Onsager's lower bound for Gd⁵⁸⁺

Gd⁵⁸⁺ (carbon-like gadolinium) has 6 electrons and a fixed nucleus, with H = Σᵢ(−½∇ᵢ² − 64/rᵢ) + W (continuum, nonrelativistic, atomic units), where W sums 1/rᵢⱼ over 15 pairs. Bound its lowest energy E by replacing W with a one-electron potential.

Bounds are rounded outwards (lower ones down, upper ones up). Gaps and percentages come from the printed numbers.

The Hartree–Fock determinant 1s² 2s² 2p² ³P gives E ≤ −5938.3. Its repulsion, 202.6, is a spherical Hartree energy of 272.2 less X = 69.6 for exchange and self-interaction. Dropping W leaves hydrogenic shells with 2 and 4 electrons, so E ≥ −64²(2/2 + 4/8) = −6144.0.

Smear each electron into a unit cloud ∝ exp(−|x − xᵢ|²/s²). By Newton's theorem two clouds repel by at most 1/rᵢⱼ, and the 6 clouds minus any screening charge σ have positive Coulomb energy, a square that we drop. If σ is a sum of Gaussians with charges q and radii a,

W ≥ Σᵢu(rᵢ) − D,  u(r) = Σq erf(r/√(a² + s²))/r − 1/(√(2π)s),  D = ΣΣqq′/√(π(a² + a′²)).

The electrons are now independent, so E is at least the sum of the 6 lowest levels of −½∇² − 64/r + u, less D. One Gaussian, with q = 5.75, a = 0.065 and s = 0.037, makes u = 5.75 erf(r/√0.005594)/r − 1/(0.037√(2π)) and D = 5.75²/(0.065√(2π)) ≤ 202.93. Sturm counts bound the levels from below, per electron: 1s² −1975.51, 2s² −465.48, 2p² −459.41, so E ≥ −5800.80 − 202.93 ≥ −6003.8.

Mean radii run from 0.024 to 0.097, so let each electron take, at each r, the allowed s that makes u largest. Each row refits the parameters (the first four rows start from the later ones), and its gap is measured from −5938.3.

Gaussians in σ | total charge | allowed widths | E ≥ | gap | gap/X | seconds
1 | 5.75 | 0.037 | −6003.8 | 65.5 | 0.941 | 0.4
3 | 6 | 0.036 | −6002.7 | 64.4 | 0.925 | 0.3
3 | 5.99 | 0.023, 0.05 | −5993.4 | 55.1 | 0.792 | 0.4
3 | 6.02 | 0.021, 0.037, 0.061 | −5991.2 | 52.9 | 0.760 | 0.4
1 | 5.39 | all | −5994.5 | 56.2 | 0.807 | 0.3
2 | 5.92 | all | −5989.1 | 50.8 | 0.730 | 0.3
3 | 6 | all | −5989.0 | 50.7 | 0.728 | 1

Of the first row's gap, more Gaussians alone remove 1.7%, free widths alone 14%, and both 23%.

With the single width 0.036, (q, a) = (1.09, 0.036), (2.17, 0.062), (2.74, 0.094) gives D ≤ 205.62 and, per electron, the lower bounds 1s² −1974.15, 2s² −465.21, 2p² −459.17, so E ≥ −5797.06 − 205.62 ≥ −6002.7.

The last row's (q, a) = (1.41, 0.023), (1.99, 0.054), (2.6, 0.11) gives D ≤ 226.66 (the unrounded sum of self-energies near 34.5, 29.3, 24.5 and cross terms near 53.9, 36.8, 47.6). At a few radii, with one term for each Gaussian and the smeared electron's self-energy last, adding the terms as rounded:

r | best s | u(r) | screened charge 64 − ru
0.01 | 0.018 | 52 + 39 + 26 − 22 = 95 | 63.1
0.02 | 0.020 | 46 + 37 + 26 − 20 = 89 | 62.2
0.05 | 0.033 | 26.0 + 29.3 + 24.0 − 12.1 = 67.2 | 60.6
0.1 | 0.057 | 13.8 + 18.5 + 19.4 − 7.0 = 44.7 | 59.5
0.2 | 0.11 | 7.0 + 9.7 + 12.1 − 3.6 = 25.2 | 59.0

Its lowest levels, beside those of the bare nucleus:

subshell | electrons | −64²/2n² | level ≥ | running sum
1s | 2 | −2048 | −1961.87 | −3923.74
2s | 2 | −512 | −462.59 | −4848.92
2p | 2 | −512 | −456.69 | −5762.30

So E ≥ −5762.30 − 226.66 ≥ −5989.0, and the gap of 50.7 is 0.85% of the upper bound's size and 25% of the repulsion. Deleting each Gaussian in turn, without refitting, costs 26, 28 and 24.

Evaluating each step in the determinant splits the gap (uncertified):

source | first row | last row
smearing | 40.05 | 26.40
square: clouds about their spherical mean | 24.09 | 24.05
square: that mean minus σ | 0.99 | 0.01
the rest: orbital relaxation, mesh and rounding | 0.37 | 0.24

The hole energy, u minus the potential of σ, stands in for exchange. Per electron:

orbital | ⟨r⟩ | s there | exchange | hole energy | ratio
1s | 0.024 | 0.021 | −21.0 | −30.3 | 1.4
2s | 0.097 | 0.055 | −6.24 | −12.0 | 1.9
2p | 0.082 | 0.048 | −7.53 | −13.9 | 1.8

Summed over the determinant's electrons, hole energies overshoot exchange by 19 and 24 in shells n = 1 and 2. The gap is 11% of the 2p orbital's binding energy, 454.